How much frustration a ferromagnet on the bilayer triakis triangular lattice survives, J = (J₁, −1, −0.5, −1)

Spins 1/2 sit on the infinite bilayer triakis triangular lattice. Its 2D cell has six sites (A1, A2, B1 to B4), and A1(1,0) is A1 shifted by (1,0) cells. Each cell's 21 bonds form four symmetry classes:
class 1, J₁ > 0: A1–A1(1,0), A1–A1(0,1), A1–A1(1,−1), A2–A2(1,0), A2–A2(0,1), A2–A2(1,−1) (in a layer, making separate nets)
class 2, J₂ = −1: A1–B1, A1–B1(0,−1), A1–B1(1,−1), A1–B3, A1–B3(−1,0), A1–B3(0,−1), A2–B2, A2–B2(0,−1), A2–B2(1,−1), A2–B4, A2–B4(−1,0), A2–B4(0,−1) (in a layer, making separate nets)
class 3, J₃ = −0.5: A1–A2 (rungs, making dimers)
class 4, J₄ = −1: B1–B2, B3–B4 (rungs, making dimers)
H = Σ J Sᵢ·Sⱼ counts each bond once, with ħ = 1. Bound J₁*, the largest J₁ at which the fully polarized state is a ground state.

Bounds are rounded outwards (lower ones down, upper ones up), and a tiny safety margin can shift even round values. Gaps come from the printed bounds.

Let p₁, p₂, p₃, p₄ average the singlet projector Π = 1/4 − S·S by class. A cell's energy exceeds the polarized state's by −6J₁p₁ + 12p₂ + 0.5 p₃ + 2p₄. Three spins obey aΠ₁₂ + bΠ₂₃ ≥ Π₁₃/(1/a + 1/b) for a, b > 0, like conductances in series. The path A1–B3–A1(1,0) spans a class-1 bond. Sharing each ferromagnetic coupling among that path's symmetry copies gives 1 to each of its two class-2 bonds. So J₁* ≥ 1/(2 × 1) = 1/2.

To test magnons of long wavelength, tilt the spins by small angles proportional to u = 0, 0, −1, −1, 1, 1 on A1, A2, B1, B2, B3, B4, growing by 3 and 0 per cell along the axes. A bond's Π is then proportional to (Δu)², and by class Σ(Δu)² is 4 × 3² = 36, 8 × 1² + 4 × 2² = 24, 0 and 0. So J₁* ≤ 24/36 = 2/3 < 0.667.

A search for compact bound states of two, three or four magnons found none that beats one magnon.

Spread the coefficients of −6J₁p₁ + 12p₂ + 0.5 p₃ + 2p₄ over a cluster to make an operator W, perhaps with added terms whose weights cancel over equivalent places. If W ≥ 0, then summing its symmetry copies shows that no state lies below the polarized one, so J₁* ≥ J₁. Here is one of 6 clusters tried with tuned weights, the best trade-off of bound and simplicity in its size range:
I, B1 with its four neighbours and one further site: B1, A1, B2, A1(0,1), A1(−1,1), A2
The table has the best J₁ at which a search by Newton's method certified each, to 0.001, with the number of free weights in brackets.
cluster | sites | equal weights | tuned weights | added pair terms | added four-site terms | gap relative to 0.667 | seconds
I | 6 | 0.499 | 0.666 (3) | 0.666 (5) | 0.666 (10) | 0.15% | 0.2

At J₁ = 0.66, number the sites of I from 1 to 6 and share out these weights evenly:
Π, class 1, total −3.96: −2.66 over 2–4, 2–5; −1.3 over 4–5
Π, class 2, total 12: 4 over 1–2; 8 over 1–4, 1–5; 0 over 3–6
Π, class 3, total 0.5: 0.5 over 2–6
Π, class 4, total 2: 2 over 1–3
Interval Cholesky factorization proves W ≥ 0.0032 outside the polarized multiplet, where it vanishes, so J₁* ≥ 0.66. The table's 0.666 comes from a separate certificate at that J₁, with the weights tuned to seven decimals.

The best lower bound is the table's entry for I with tuned weights, whose certificate isn't printed. So 0.666 ≤ J₁* ≤ 0.667. The two sides are only 0.001 apart.